Ground-state bootstrap of a loop of three Josephson junctions

Superconducting islands 1 and 2 and the ground, 0, are joined by the junctions 1–0, 1–2 (area 2, flux phase π/2) and 2–0. A junction of the default area, 1, has capacitance C and Josephson energy 2, in units of e²/2C. A further capacitance 0.5C joins 1–0. H = 4nᵀc⁻¹n + V, where c is the capacitance matrix in units of C, nⱼ = −i ∂/∂φⱼ counts Cooper pairs, with no cut-off, and
  V = −2 cos φ₁ − 2 cos φ₂ + 4 sin(φ₁ − φ₂).
Bound the ground energy E₀ on both sides.

Bounds, including derived ones, are rounded outwards (lower ones down, upper ones up). Gaps and growth factors come from the printed numbers.

Here c = [3.5, −2; −2, 3], so the charging energy is (24n₁² + 32n₁n₂ + 28n₂²)/13. For an angle θ, write i[H, θ] = 2κm with [θ, m] = i, and V′ = i[m, V]. The stationarity of m sin tθ is the recursion 2κt⟨m cos tθ m⟩ = ⟨V′ sin tθ⟩ − ½κt³⟨cos tθ⟩. For instance, at t = 1:
  θ = φ₁: κ = 24/13, m = (3n₁ + 2n₂)/3, V′ = (6 sin φ₁ + 4 sin φ₂ + 4 cos(φ₁ − φ₂))/3
    ⟨m cos θ m⟩ = (39 − 36⟨cos φ₁⟩ + 26⟨sin φ₂⟩ − 39⟨cos 2φ₁⟩ − 26⟨cos(φ₁ + φ₂)⟩ + 26⟨cos(φ₁ − φ₂)⟩ + 26⟨sin(2φ₁ − φ₂)⟩)/144
  θ = φ₁ − φ₂: κ = 20/13, m = 0.4n₁ − 0.6n₂, V′ = 0.8 sin φ₁ − 1.2 sin φ₂ + 4 cos(φ₁ − φ₂)
    ⟨m cos θ m⟩ = 0.195⟨cos φ₁⟩ + 0.13⟨cos φ₂⟩ − 0.25⟨cos(φ₁ − φ₂)⟩ − 0.13⟨cos(2φ₁ − φ₂)⟩ − 0.195⟨cos(φ₁ − 2φ₂)⟩ + 0.65⟨sin(2φ₁ − 2φ₂)⟩
  θ = φ₂: κ = 28/13, m = (4n₁ + 7n₂)/7, V′ = (8 sin φ₁ + 14 sin φ₂ − 12 cos(φ₁ − φ₂))/7
    ⟨m cos θ m⟩ = (91 − 78⟨sin φ₁⟩ − 98⟨cos φ₂⟩ − 52⟨cos(φ₁ + φ₂)⟩ + 52⟨cos(φ₁ − φ₂)⟩ − 91⟨cos 2φ₂⟩ + 78⟨sin(φ₁ − 2φ₂)⟩)/392

For a real periodic F, H is the local energy ε = (H exp F)/exp F plus a positive form in the operators ∂ⱼ − ∂ⱼF. Take
  F = 0.4 cos φ₁ + 0.4 cos φ₂ − 0.9 sin(φ₁ − φ₂)
  ∂₁F = −0.4 sin φ₁ − 0.9 cos(φ₁ − φ₂)
  ∂₂F = −0.4 sin φ₂ + 0.9 cos(φ₁ − φ₂)
  ε = (−613 − 820 cos φ₁ + 216 sin φ₁ − 740 cos φ₂ − 144 sin φ₂ + 96 cos 2φ₁ + 128 cos(φ₁ + φ₂) − 128 cos(φ₁ − φ₂) + 1700 sin(φ₁ − φ₂) + 112 cos 2φ₂ − 144 sin(2φ₁ − φ₂) − 216 sin(φ₁ − 2φ₂) − 405 cos(2φ₁ − 2φ₂))/650
A sum of squares proves ε ≥ −4.47, so E₀ ≥ −4.47. With more harmonics,
  F = 0.54 cos φ₁ − 0.06 sin φ₁ + 0.47 cos φ₂ − 1.24 sin(φ₁ − φ₂) + 0.01 sin(φ₁ − 2φ₂) + 0.08 cos(2φ₁ − 2φ₂)
  ε = (−111353 − 65200 cos φ₁ + 28024 sin φ₁ − 65192 cos φ₂ − 26784 sin φ₂ + 17280 cos 2φ₁ − 3888 sin 2φ₁ + 20304 cos(φ₁ + φ₂) − 2256 sin(φ₁ + φ₂) − 20304 cos(φ₁ − φ₂) + 117476 sin(φ₁ − φ₂) + 15439 cos 2φ₂ − 216 sin 2φ₂ − 7488 cos(2φ₁ − φ₂) − 26784 sin(2φ₁ − φ₂) − 3456 cos(φ₁ − 2φ₂) − 31752 sin(φ₁ − 2φ₂) − 44904 cos(2φ₁ − 2φ₂) − 216 sin(2φ₁ − 2φ₂) + 940 sin(φ₁ − 3φ₂) + 3456 cos(3φ₁ − 2φ₂) − 384 sin(3φ₁ − 2φ₂) + 6496 cos(2φ₁ − 3φ₂) − 19840 sin(3φ₁ − 3φ₂) − 18 cos(2φ₁ − 4φ₂) + 256 sin(3φ₁ − 4φ₂) + 1280 cos(4φ₁ − 4φ₂))/65000
Now ε ≥ −4.23, so E₀ ≥ −4.23.

At level L, an operator O combines products of up to L of V's exponentials, and of up to L − 1 with one nⱼ. Every state has ⟨O†O⟩ ≥ 0, and the ground state is stationary and has ⟨O†[H, O]⟩ ≥ 0 too. The least and greatest ⟨H⟩ that they allow bound E₀, by exactly checked semidefinite duals. The gap is from the lower bound to the best trial energy, relative to the zero-point energy, E₀ − min V ≈ 3.23.

L | operators | lower, from ⟨O†O⟩ alone | lower | upper | gap | seconds
1 | 9 | −4.15 | −4.07 | none | 0.082 | 0.08
2 | 33 | −3.831 | −3.8112 | −3.04 | 0.0015 | 1

Trial states give E₀ ≤ −2.85 (a product state) and E₀ ≤ −3.8064 (all |nⱼ| ≤ 15). With constraints left out at level 2:

restriction | lower | distance from the best trial energy grows by
no exponential multiplies an nⱼ | −3.870 | ×13
only multiples of one term's angle | −3.8142 | ×1.6
⟨O†[H, O]⟩ ≥ 0 only at level 1, stationarity kept | −3.829 | ×4.7
no product of two exponentials | −3.844 | ×7.8
no new operator uses φ₁ − φ₂ | −3.838 | ×6.6

The constraints bound other means too. The last two columns are uncertified.

mean of | certified at level 2, with ⟨H⟩ ≤ the trial energy | an optimum of ⟨O†O⟩ ≥ 0 at level 1 | product state
cos φ₁ | [0.557, 0.572] | 0.57 | 0.64
sin(φ₁ − φ₂) | [−0.7664, −0.7612] | −0.77 | −0.54
cos φ₂ | [0.533, 0.548] | 0.55 | 0.62
n₁² | [0.652, 0.671] | 0.53 | 0.47
n₁n₂ | [−0.447, −0.431] | −0.36 | 0 within 10⁻⁴
cos(φ₁ − φ₂) | [0.2029, 0.2089] | 0.21 | 0.21
n₂² | [0.605, 0.622] | 0.50 | 0.43

With a flux phase of 0 on junction 1–2 instead, level 2 and a trial state put E₀ in [−4.4969, −4.4905], lower by at least 0.679. With a flux phase of π on junction 1–2 instead, level 2 and a trial state put E₀ in [−2.5560, −2.5529], higher by at least 1.25. The harmonic approximation min V + ½Σω, with min V ≈ −7.041 and ω ≈ 3.17, 3.82, gives −3.546, which is provably too high.